Weighted clusters for the spin-1/2 Heisenberg model on a 4/9-depleted simple cubic lattice, J = (1, 0.8, 0.6, −1)

Spins 1/2 sit on an infinite simple cubic lattice with 4/9 of its sites removed. Its 3D cell has five sites (A, B1, B2, C1, C2), and B1(−1,0,0) is B1 shifted by (−1,0,0) cells. Each cell's nine bonds form four symmetry classes:
class 1, J₁ = 1: A–B1, A–B1(−1,0,0), A–B2, A–B2(−1,0,0) (making one-dimensional strands)
class 2, J₂ = 0.8: B1–B2(0,0,−1), B1–B2(1,0,−1) (making chains)
class 3, J₃ = 0.6: A–C1, A–C2(0,1,0) (making three-site paths)
class 4, J₄ = −1: C1–C2 (making dimers)
H = Σ J Sᵢ·Sⱼ counts each bond once, with ħ = 1. Bound the ground-state energy per site, e.

Bounds are rounded outwards (lower ones down, upper ones up). Unless stated otherwise, gaps and percentages come from the printed numbers.

Let c₁, c₂, c₃, c₄ be the means of ⟨S·S⟩ over each class. Then e = 0.8 c₁ + 0.32 c₂ + 0.24 c₃ − 0.2 c₄. Adding angular momenta shows −c₄ ≥ −1/4 on a bond, 2c₁ + 2c₂ ≥ −3/2 on a four-arm star (B1, A, A(1,0,0), B2(0,0,−1), B2(1,0,−1)) and 4c₁ + 2c₃ ≥ −2 on a six-arm star (A, B1, B2, C1, B1(−1,0,0), B2(−1,0,0), C2(0,1,0)). Multiplying by 0.2, 0.16 and 0.12 and summing gives e ≥ −0.5300.

Any state bounds e from above. These repeat a unit along the given cell vectors, perhaps with commuting or disjoint gates on top, so that interval arithmetic can evaluate them on the infinite lattice.
optimized unit | repeated by | e ≤
ten unentangled spins | (1,0,0) (1,0,−2) (0,1,0) | −0.39 + 10⁻⁶
ten spins with 18 commuting gates exp(−iθSᶻSᶻ), one a bond, in local axes | (1,0,0) (1,0,−2) (0,1,0) | −0.4715
one 16-site, one 2-site and two 1-site clusters | (2,0,0) (0,1,0) (0,0,2) | −0.4499
one 16-site, one 2-site and two 1-site clusters joined by three 4-site and three 2-site gates | (2,0,0) (0,1,0) (0,0,2) | −0.4744

For Anderson's cluster bound, spread one cell's total couplings, 4 for c₁, 1.6 for c₂, 1.2 for c₃ and −1 for c₄, over the matching terms in a cluster, to make an operator W. Averaged over its symmetry copies, ⟨W⟩ = 5e in the ground state, so e ≥ λ/5 for its lowest eigenvalue λ. The weights can be tuned, and other terms added with weights that cancel over equivalent places, since neither changes that average. These are four of 26 clusters tried with tuned weights, each the best trade-off of bound and simplicity in its size range, except III, picked as a weaker contrast:
I, A with its six neighbours and four further sites: A, C1, C2(0,1,0), B1, B2, B1(−1,0,0), B2(−1,0,0), B2(0,0,−1), B1(−1,0,1), C2, C1(0,1,0)
II, a class-3 bond with its six neighbours and five further sites: A, C1, B1(−1,0,0), B1, B2(−1,0,0), B2, C2, C2(0,1,0), A(−1,0,0), A(1,0,0), B1(−1,0,1), B2(0,0,−1), B1(−2,0,1)
III, A with its six neighbours and six further sites: A, C1, C2(0,1,0), B1, B2, B1(−1,0,0), B2(−1,0,0), B2(0,0,−1), B1(−1,0,1), C2, C1(0,1,0), A(0,1,0), A(0,−1,0)
IV, C1 with its two neighbours and 13 further sites: C1, A, C2, C2(0,1,0), B1, B2, B1(−1,0,0), B2(−1,0,0), A(1,0,0), A(−1,0,0), B2(0,0,−1), B1(−1,0,1), B1(0,0,1), B2(1,0,−1), B2(−1,0,−1), B1(−2,0,1)

The table has certified lower bounds on e, with the number of free weights in brackets. The gap is from a row's best bound to the best trial state's energy, relative to that energy's magnitude, 0.4744.
cluster | sites | bonds by class | equal weights | tuned weights | added pair terms | added four-site terms | gap | seconds
I | 11 | 4+4+2+2 | −0.5346 | none free | none free | none free | 13% | <0.1
II | 13 | 8+5+2+1 | −0.5503 | −0.5181 (12) | −0.5104 (49) | not run | 7.6% | 16
III | 13 | 4+4+4+2 | −0.5774 | −0.5346 (1) | −0.5338 (2) | none free | 13% | 1
IV | 16 | 8+8+2+1 | −0.5336 | −0.5062 (3) | −0.5035 (12) | not run | 6.1% | 32
On IV, tuned weights close 46% of the gap from −0.5336 and added pair terms 4.6%.

Number the sites of IV from 1 to 16. Each row's terms share its weight evenly.
for | terms | equal weight | mean in a ground state of that W | tuned weight
c₁ | 2–5, 2–6, 2–7, 2–8 | 2 | −0.274 | 3.4
c₁ | 5–9, 6–9, 7–10, 8–10 | 2 | −0.451 | 0.6
c₂ | 5–11, 6–12, 7–11, 8–12 | 0.8 | −0.321 | 0.8
c₂ | 5–14, 6–13, 7–15, 8–16 | 0.8 | −0.331 | 0.8
c₃ | 1–2 | 0.6 | −0.351 | 0.6
c₃ | 2–4 | 0.6 | −0.406 | 0.6
c₄ | 1–3 | −1 | 0.242 | −1
Equal weights let c₁ be −0.451 on 5–9 but −0.274 on the equivalent 2–5. Tuning gives these two terms the weights 0.15 and 0.85, and both means become −0.331 in a mixture of the tuned W's lowest states. For total Sᶻ = 0, 1, 2, 3, 4, W's lowest levels are −2.5314, −2.5314, −2.4877, −2.4108, −2.2744, and no other sector goes below the least of them. With these rounded weights, interval Cholesky factorization proves W ≥ −2.5314, so e ≥ −0.5063. The table's −0.5062 comes from a separate certificate, with the weights tuned to seven decimals.

That optimum still tells apart operators that the lattice makes equivalent. Added terms equalize the sets (a), (b) and (c) in turn, each the best of up to four tried, using three of the nine further free weights.
set | added terms | mean just before its turn | weight
(a) | S·S on 2–13, 2–14, 2–15, 2–16 | 0.214 | −0.353
(a) | S·S on 9–11, 9–12, 10–11, 10–12 | 0.236 | 0.353
(b) | S·S on 11–12 | 0.212 | −0.186
(b) | S·S on 13–14, 15–16 | 0.233 | 0.186
(c) | S·S on 5–7, 6–8 | 0.222 | −0.24
(c) | S·S on 11–14, 11–15, 12–13, 12–16 | 0.234 | 0.24
The seven earlier weights are now 3.288, 0.712, 0.818, 0.782, 0.645, 0.555, −1. With this rounding, W ≥ −2.5194, so e ≥ −0.5039, a gain of 0.0024. With unrounded weights, the three steps bring 54%, 31% and 15% of the gain. The table's −0.5035 comes from a separate certificate, with all twelve free weights tuned to seven decimals.

The best lower bound is the table's entry for IV with added pair terms, whose certificate isn't printed. So −0.5035 ≤ e ≤ −0.4744, which is 0.0844 to 0.1135 below the unentangled state's −0.39. Quantum Monte Carlo on 1200 sites at temperature 1/40 gives an uncertified −0.4828 ± 0.0001, 71% of the way from the lower bound to the upper.
uncertified mean | optimum of cluster IV | best trial state | difference × coefficient in e
c₁ | −0.3278 | −0.3233 | 0.0036
c₂ | −0.3658 | −0.3295 | 0.0116
c₃ | −0.3127 | −0.2554 | 0.0138
c₄ | 0.2458 | 0.2456 | 0.00004
The last column adds up to 0.0290, which differs from cluster IV's gap of 0.0291 owing to rounding.

Retuning cluster II, without added terms, at other values of J₂ gives these bounds, beside its uncertified means:
J₂ | e ≥ | c₁ | c₂ | c₃ | c₄
0.2 | −0.4261 | −0.35 | −0.35 | −0.28 | 0.25
0.4 | −0.4555 | −0.35 | −0.38 | −0.29 | 0.25
0.6 | −0.4864 | −0.34 | −0.39 | −0.29 | 0.24
1 | −0.5503 | −0.33 | −0.41 | −0.31 | 0.24
1.2 | −0.5830 | −0.33 | −0.41 | −0.32 | 0.24
1.6 | −0.6495 | −0.31 | −0.42 | −0.33 | 0.24
Used as a trial state at another J₂, the original ground state has energy e + (0.4 c₂)(J₂ − 0.8), which can't be below that row's bound. Since e ≤ −0.4744, J₂ = 1.6 gives c₂ ≥ (−0.6495 + 0.4744)/0.32 ≥ −0.548 and J₂ = 0.2 gives c₂ ≤ (−0.4261 + 0.4744)/(−0.24) ≤ −0.201.